How many s, p, d, f and g electrons does Rn⁷⁺ have?

The radon ion Rn⁷⁺ has 79 electrons and a fixed nucleus, with H = Σᵢ(−½∇ᵢ² − 86/rᵢ) + W (continuum, nonrelativistic, atomic units), where W sums 1/rᵢⱼ over 3081 pairs. Let n count the electrons with orbital angular momentum l. Bound ⟨n⟩ in an exact ground state, of energy E.

Bounds are rounded outwards (lower ones down, upper ones up). The gap and percentages come from the printed numbers.

The Hartree–Fock determinant [Xe] 4f¹⁴ 5d¹⁰ 6s ²S gives E ≤ −21856. So for any number t, a lower bound L on H + tn gives, in the ground state, t⟨n⟩ ≥ L − E ≥ L + 21856. Smearing the 79 electrons to Gaussians of width s lowers their repulsion, and their difference from a screening charge (charges q shaped like exp(−r²/a²)) has a positive Coulomb energy. Dropping that square gives Onsager's inequality W ≥ Σᵢu(rᵢ) − D, with u(r) = maxₛ[Σq erf(r/√(a² + s²))/r − 1/(√(2π)s)] and D = ΣΣqq′/√(π(a² + a′²)). That leaves independent electrons, whose lowest levels we add up. At t = 0, (q, a) = (3.6, 0.024), (14.3, 0.088), (33.9, 0.27), (26.7, 0.75) gives D ≤ 8287.13 (the unrounded sum of self-energies near 215, 927, 1698, 379 and cross terms near 637, 508, 145, 1926, 571, 1281). At a few radii, with one term for each Gaussian and the smeared electron's self-energy last, adding the terms as rounded:

r | best s | u(r) | screened charge 86 − ru
0.01 | 0.013 | 142 + 181 + 141 + 40 − 31 = 473 | 81.3
0.03 | 0.017 | 102 + 174 + 141 + 40 − 23 = 434 | 73.0
0.1 | 0.037 | 36.0 + 123.2 + 134.3 + 39.9 − 10.8 = 322.6 | 53.7
0.3 | 0.086 | 12.0 + 47.6 + 97.8 + 37.9 − 4.6 = 190.7 | 28.8
1 | 0.31 | 3.60 + 14.30 + 33.88 + 24.53 − 1.29 = 75.02 | 11.0
3 | 1.2 | 1.20 + 4.76 + 11.29 + 8.88 − 0.33 = 25.80 | 8.6

Lower bounds on the filled levels of −½∇² − 86/r + u are 1s² −3239.19, 2s² −560.52, 2p⁶ −542.78, 3s² −141.35, 3p⁶ −132.42, 3d¹⁰ −115.31, 4s² −36.85, 4p⁶ −32.75, 4d¹⁰ −25.01, 4f¹⁴ −14.34, 5s² −10.13, 5p⁶ −8.59, 5d¹⁰ −5.92, 6s −3.93, so E ≥ −13942.41 − 8287.13 ≥ −22230. That gap, 374 or 1.7% of the upper bound's size, gets divided by t, so t can't be small, while a large t distorts the atom.

The term tn shifts every level of one l by t, so t > 0 bounds the count from below and t < 0 from above. Each time the screening is refitted and the levels are refilled. An l that the determinant leaves empty is only lowered. The table has the best t tried from a round series, and, if that gives information, a smaller and a larger one.

l | t | L | count
s | 200 | −21062 | ≥ 3.9
s | 500 | −19862 | ≥ 3.9
s | 1000 | −18718 | ≥ 3.1
s | −20 | −22612 | ≤ 37.8
s | −50 | −23570 | ≤ 34.3
s | −100 | −25891 | ≤ 40.4
p | 70 | −21164 | ≥ 9.8
p | 150 | −20252 | ≥ 10.6
p | 300 | −19352 | ≥ 8.3
p | −15 | −22718 | ≤ 57.5
p | −30 | −23319 | ≤ 48.8
p | −70 | −25422 | ≤ 51.0
d | 50 | −21441 | ≥ 8.3
d | 100 | −20941 | ≥ 9.1
d | 200 | −20544 | ≥ 6.5
d | −15 | −22755 | ≤ 60.0
d | −30 | −23424 | ≤ 52.3
d | −70 | −25627 | ≤ 53.9
f | 3000 | −21981 | ≥ −0.1 (no information)
f | −15 | −22631 | ≤ 51.7
f | −30 | −23134 | ≤ 42.6
f | −70 | −24998 | ≤ 44.9
g | −15 | −22378 | ≤ 34.8
g | −30 | −22738 | ≤ 29.4
g | −70 | −24348 | ≤ 35.6

With the p levels raised by 150, (q, a) = (2.6, 0.021), (12.1, 0.075), (28.9, 0.25), (34.3, 0.77) gives D ≤ 7272.68 and, per electron, the lower bounds 1s² −3271.79, 2s² −587.11, 2p⁶ −420.41, 3s² −160.86, 3d¹⁰ −136.87, 4s² −47.81, 4d¹⁰ −36.35, 4f¹⁴ −26.32, 5s² −14.28, 5d¹⁰ −9.43, 5f¹⁴ −5.53, 6s² −5.09, 6d³ −3.49, so H + tn ≥ −12979.21 − 7272.68 ≥ −20252. Compared with t = 0, the filling has 14 more in 5f, 1 more in 6s and 3 more in 6d, with 6 fewer in 3p, 6 fewer in 4p and 6 fewer in 5p. Hence the p count is ≥ (−20252 + 21856)/150 ≥ 10.6.

With the d levels lowered by 30, (q, a) = (4.1, 0.026), (17.6, 0.099), (31.3, 0.32), (24.9, 1.4) gives D ≤ 7053.45 and, per electron, the lower bounds 1s² −3261.65, 2s² −582.50, 2p⁶ −564.63, 3d¹⁰ −167.26, 3s² −163.15, 3p⁶ −154.26, 4d¹⁰ −72.41, 4s² −54.04, 4p⁶ −49.97, 5d¹⁰ −45.36, 6d¹⁰ −35.94, 7d¹⁰ −32.75, 4f³ −32.48, so H + tn ≥ −16370.48 − 7053.45 ≥ −23424. Compared with t = 0, the filling has 10 more in 6d and 10 more in 7d, with 11 fewer in 4f, 2 fewer in 5s, 6 fewer in 5p and 1 fewer in 6s. Hence the d count is ≤ (−23424 + 21856)/(−30) ≤ 52.3.

With the g levels lowered by 30, (q, a) = (4.3, 0.027), (17.8, 0.1), (32.5, 0.35), (23.1, 1.3) gives D ≤ 7052.50 and, per electron, the lower bounds 1s² −3263.55, 2s² −584.16, 2p⁶ −566.16, 3s² −164.22, 3p⁶ −155.41, 3d¹⁰ −138.65, 4s² −53.24, 4p⁶ −49.20, 4d¹⁰ −41.73, 5g¹⁸ −35.71, 6g¹⁵ −32.23, so H + tn ≥ −15684.99 − 7052.50 ≥ −22738. Compared with t = 0, the filling has 18 more in 5g and 15 more in 6g, with 14 fewer in 4f, 2 fewer in 5s, 6 fewer in 5p, 10 fewer in 5d and 1 fewer in 6s. Hence the g count is ≤ (−22738 + 21856)/(−30) ≤ 29.4.

Taking the best rows, and that each count lies between 0 and 79:

l | determinant | certified
s | 2 + 2 + 2 + 2 + 2 + 1 | 3.9 to 34.3
p | 6 + 6 + 6 + 6 | 10.6 to 48.8
d | 10 + 10 + 10 | 9.1 to 52.3
f | 14 | 0.0 to 42.6
g | 0 | 0.0 to 29.4

The lower bounds account for 23.6 of the 79 electrons, or 30%. The table shows a positive mean count for s, p and d, and leaves that open for f and g.